A ladder of bounds on the lowest ¹A₁, ³T₂ and ¹T₂ levels of LiH₄⁵⁺ (centred tetrahedron, R = 1.5 bohr)

Two electrons move in the continuum around fixed nuclei: H(1), H(2), H(3) and H(4) form a regular tetrahedron, at a distance R from Li at its centre, where R = 1.5. In atomic units Ĥ = h₁ + h₂ + 1/r₁₂, with h = −∇²/2 − 3/r_Li − 1/r_H(1) − 1/r_H(2) − 1/r_H(3) − 1/r_H(4). Energies omit the nuclear repulsion, 4·3/1.5 + 6·1/2.45 ≈ 10.449. The point group is Td, with Li at (0, 0, 0) and H(1) at (0.87, 0.87, 0.87) and the others placed by symmetry. In each of the sectors ¹A₁ (totally symmetric), ³T₂ (transforming like z) and ¹T₂, the levels are E₀ ≤ E₁ ≤ …, with each multiplet counted once. Enclose E₀.

Bounds are rounded outwards (lower ones and ρ down, upper ones up). Percentage gaps come from the printed numbers.

The simplest bound unites the centres. With the hydrogen-like g_A = −∇²/2 − 7/r_A, h = (3/7)g_Li + (1/7)g_H(1) + (1/7)g_H(2) + (1/7)g_H(3) + (1/7)g_H(4), so dropping the repulsion and filling each g's shells gives at least −49 for singlets (1s²) and −30.625 for triplets (1s 2s). The states of h below −1.44 are counted by the eigenvalues above 1 of its Birman–Schwinger kernel. Expanding that in 1925 Sturmians, with a bound on the rest, shows that eigenvalue number 22 is at most 0.974, so there are only 21: 4×a₁ + 4×t₂ + e + t₁. Gaussian orbitals |i⟩ approximate those, and 3×t₂ + e + 2×a₁ more allow for correlation. Bounds on their residuals prove h ≥ Σ eᵢ|i⟩⟨i| − 1.44(1 − P), where P projects on all 34. These are the main ones used below, with their radius about the centre of charge, their mean inverse distance from each kind of centre (which shows where they sit) and their e:

orbital | √⟨r²⟩ | ⟨1/r_Li⟩ | ⟨1/r_H(1)⟩ | e
1a₁ | 0.576 | 3.00 | 0.67 | −7.169
1t₂ | 1.42 | 0.89 | 0.68 | −3.649
2a₁ | 1.63 | 1.03 | 0.65 | −3.472
2t₂ | 1.91 | 0.64 | 0.59 | −2.440
3t₂ | 2.7 | 0.56 | 0.43 | −1.955
3a₁ | 3.0 | 0.55 | 0.39 | −1.835
4a₁ | 2.5 | 0.49 | 0.50 | −1.636
4t₂ | 2.9 | 0.40 | 0.39 | −1.480

¹A₁ has 6·7/2 (a₁⊗a₁) + 7·8/2 (t₂⊗t₂) + 2·3/2 (e⊗e) + 1·2/2 (t₁⊗t₁) = 53 configurations. ³T₂ has 6·7 (a₁⊗t₂) + 7·6/2 (t₂⊗t₂) + 7·2 (t₂⊗e) + 7·1 (t₂⊗t₁) + 2·1 (e⊗t₁) = 86 configurations. ¹T₂ has 6·7 (a₁⊗t₂) + 7·8/2 (t₂⊗t₂) + 7·2 (t₂⊗e) + 7·1 (t₂⊗t₁) + 2·1 (e⊗t₁) + 1·2/2 (t₁⊗t₁) = 94 configurations. Without repulsion a configuration has its bare energy, the sum of its e. A state with an electron outside P is only known to lie above −7.169 − 1.44 = −8.609, a ceiling on every bound from these orbitals. Bazley's projection restores part of the repulsion: by Cauchy–Schwarz, 1/r₁₂ is at least the operator that is (Q r₁₂ Q)⁻¹ on a set Q of configurations and 0 elsewhere, so that replacement lowers every level.

Alone in Q, a configuration is lifted by 1/⟨r₁₂⟩, which is less than its true ⟨1/r₁₂⟩, while the others stay at their bare energies. The lowest few are:

sector | configuration | bare | ⟨r₁₂⟩ | bare + 1/⟨r₁₂⟩ | ⟨1/r₁₂⟩
¹A₁ | (1a₁)² | −7.169 − 7.169 = −14.338 | 0.7285 | −12.97 | 1.88
¹A₁ | 1a₁ 2a₁ | −7.169 − 3.472 = −10.641 | 1.591 | −10.01 | 0.923
¹A₁ | 1a₁ 3a₁ | −7.169 − 1.835 = −9.004 | 2.892 | −8.66 | 0.497
¹A₁ | 1a₁ 4a₁ | −7.169 − 1.636 = −8.805 | 2.429 | −8.39 | 0.483
³T₂ | 1a₁ 1t₂ | −7.169 − 3.649 = −10.818 | 1.484 | −10.14 | 0.787
³T₂ | 1a₁ 2t₂ | −7.169 − 2.440 = −9.609 | 1.881 | −9.08 | 0.616
³T₂ | 1a₁ 3t₂ | −7.169 − 1.955 = −9.124 | 2.540 | −8.73 | 0.503
³T₂ | 1a₁ 4t₂ | −7.169 − 1.480 = −8.649 | 2.839 | −8.30 | 0.399
¹T₂ | 1a₁ 1t₂ | −7.169 − 3.649 = −10.818 | 1.362 | −10.08 | 0.936
¹T₂ | 1a₁ 2t₂ | −7.169 − 2.440 = −9.609 | 1.866 | −9.07 | 0.648
¹T₂ | 1a₁ 3t₂ | −7.169 − 1.955 = −9.124 | 2.511 | −8.73 | 0.571
¹T₂ | 1a₁ 4t₂ | −7.169 − 1.480 = −8.649 | 2.839 | −8.30 | 0.401

With Q made of all configurations of the lowest orbitals (20 s in all), each sector's first two levels are bounded as follows:

orbitals | size of Q in ¹A₁ | E₀ ≥ | E₁ ≥ | size of Q in ³T₂ | E₀ ≥ | E₁ ≥ | size of Q in ¹T₂ | E₀ ≥ | E₁ ≥
1 | 1 | −12.966 | −10.641 | 0 | −10.818 | −9.609 | 0 | −10.818 | −9.609
4 | 2 | −12.955 | −10.641 | 1 | −10.145 | −9.609 | 2 | −10.082 | −9.609
5 | 4 | −12.895 | −9.944 | 2 | −10.136 | −9.609 | 3 | −10.082 | −9.609
8 | 6 | −12.894 | −9.943 | 5 | −10.132 | −9.124 | 7 | −10.075 | −9.124
13 | 10 | −12.886 | −9.942 | 12 | −10.109 | −9.071 | 15 | −10.043 | −9.061
21 | 22 | −12.871 | −9.911 | 31 | −10.108 | −9.067 | 36 | −10.042 | −9.057
29 | 35 | −12.827 | −9.903 | 59 | −10.083 | −9.039 | 66 | −9.999 | −9.027
34 | 53 | −12.748 | −9.830 | 86 | −10.077 | −9.036 | 94 | −9.994 | −9.025

For a normalized ψ of K symmetrized correlated Gaussians, λ = ⟨Ĥ⟩ is an upper bound and r = (Ĥ − λ)ψ is the residual. If λ < ρ ≤ E₁, then (Ĥ − E₀)(Ĥ − ρ) ≥ 0, which gives Temple's E₀ ≥ λ − ‖r‖²/(ρ − λ). Even with half its kinetic energy, h is certified to stay above −13. So with T the electrons' kinetic energy and any s > 0, Ĥ + c ≥ (T + s)/2 for c = 26 + s/2. Dividing the product by Ĥ + c discounts the residual's short wavelengths, and gives the weighted bound E₀ ≥ λ − μ(ρ + c)/(ρ − λ) for a certified μ ≥ 2⟨r|(T + s)⁻¹|r⟩. Both norms are rounded up far enough to cover the rounding of λ.

¹A₁ has ρ = −9.83, s = 5 and c = 28.5:

K | λ | ‖r‖² | μ | Temple's bound | weighted bound | seconds
1 | −11.840 | 40.5 | 1.35 | −32.0 | −24.380 | 0.08
2 | −12.421 | 36.0 | 0.397 | −26.4 | −15.282 | 0.2
4 | −12.566 | 23.0 | 0.108 | −20.98 | −13.303 | 0.5
8 | −12.605 | 12.8 | 0.0186 | −17.22 | −12.731 | 1.6
16 | −12.6120 | 5.51 | 0.00229 | −14.60 | −12.6274 | 4.4
32 | −12.61288 | 1.81 | 0.000220 | −13.264 | −12.61436 | 15
64 | −12.6129606 | 0.626 | 1.35×10⁻⁵ | −12.838 | −12.6130512 | 46

In the last row ρ − λ = 2.7829606, so the weighted bound subtracts 1.35×10⁻⁵·18.67/2.7829606 ≤ 0.0000906.

³T₂ has ρ = −9.036, s = 5 and c = 28.5:

K | λ | ‖r‖² | μ | Temple's bound | weighted bound | seconds
2 | −9.876 | 22.8 | 0.333 | −37.1 | −17.593 | 0.08
4 | −9.996 | 16.0 | 0.102 | −26.7 | −12.065 | 0.2
8 | −10.049 | 6.84 | 0.0301 | −16.81 | −10.628 | 0.4
16 | −10.0629 | 4.78 | 0.00523 | −14.72 | −10.1621 | 1.2
32 | −10.0649 | 1.85 | 0.000655 | −11.87 | −10.0773 | 4.2
64 | −10.06520 | 0.803 | 7.22×10⁻⁵ | −10.846 | −10.06657 | 14
128 | −10.065229 | 0.330 | 9.64×10⁻⁶ | −10.386 | −10.065412 | 57

In the last row ρ − λ = 1.029229, so the weighted bound subtracts 9.64×10⁻⁶·19.464/1.029229 ≤ 0.000183.

¹T₂ has ρ = −9.025, s = 5 and c = 28.5:

K | λ | ‖r‖² | μ | Temple's bound | weighted bound | seconds
2 | −9.777 | 23.8 | 0.343 | −41.5 | −18.660 | 0.07
4 | −9.904 | 16.8 | 0.103 | −29.1 | −12.187 | 0.1
8 | −9.951 | 9.81 | 0.0346 | −20.6 | −10.679 | 0.4
16 | −9.965 | 5.02 | 0.00623 | −15.31 | −10.095 | 1.0
32 | −9.9682 | 1.83 | 0.000832 | −11.91 | −9.9854 | 4.7
64 | −9.96857 | 0.847 | 9.73×10⁻⁵ | −10.867 | −9.97058 | 17
128 | −9.968613 | 0.361 | 1.39×10⁻⁵ | −10.352 | −9.968900 | 54

In the last row ρ − λ = 0.943613, so the weighted bound subtracts 1.39×10⁻⁵·19.475/0.943613 ≤ 0.000287.

Here are the lower bounds together. In brackets is each one's gap to the best upper bound, relative to the ionization energy (the ion's ground energy, from a separate trial function, less this level's upper bound: −7.167 + 12.612 = 5.445 for ¹A₁, −7.167 + 10.065 = 2.898 for ³T₂, −7.167 + 9.968 = 2.801 for ¹T₂).

method | ¹A₁ | ³T₂ | ¹T₂
united centres | −49 (668%) | −30.625 (709%) | −49 (1393%)
bare | −14.338 (32%) | −10.818 (26%) | −10.818 (30%)
Bazley, one configuration | −12.966 (6.5%) | −10.145 (2.8%) | −10.084 (4.1%)
Bazley, 34 orbitals | −12.748 (2.5%) | −10.077 (0.41%) | −9.994 (0.91%)
Temple | −12.838 (4.1%) | −10.386 (11%) | −10.352 (14%)
weighted | −12.6130512 (0.0017%) | −10.065412 (0.0063%) | −9.968900 (0.010%)
E₀ ∈ | [−12.6130512, −12.6129606] | [−10.065412, −10.065229] | [−9.968900, −9.968613]

³T₂ − ¹A₁ is in [2.5475486, 2.5478222], and the first row whose bound on ³T₂ proves that order is "bare". ¹T₂ − ¹A₁ is in [2.6440606, 2.6444382], and the first row whose bound on ¹T₂ proves that order is "bare". Adding at least 10.449 for the centres puts ¹A₁ above −2.165, at least 5.057 above separated ground-state Li⁺ + H⁺ + H⁺ + H⁺ + H⁺ (at most −(3 − 5/16)² ≤ −7.222, by a screened 1s² trial function). Adding at least 10.449 for the centres puts ³T₂ above 0.383, at least 5.383 above separated ground-state Li²⁺ + H + H⁺ + H⁺ + H⁺ (−9/2 − 1/2 = −5). The lowest triplet is ³T₂, as the same methods give ³A₁ ≥ −9.978, ³E ≥ −8.872 and at least −8.609 in every other sector. The last trial functions have these means, which are not bounds (Σ runs over the electrons, and equivalent centres are averaged):

state | kinetic energy | r₁₂ | 1/r₁₂ | Σ1/r_Li | Σ1/r_H(1)
¹A₁ | 7.316 | 0.857 | 1.573 | 5.385 | 1.337
³T₂ | 5.837 | 1.62 | 0.716 | 3.753 | 1.340
¹T₂ | 5.907 | 1.58 | 0.770 | 3.767 | 1.336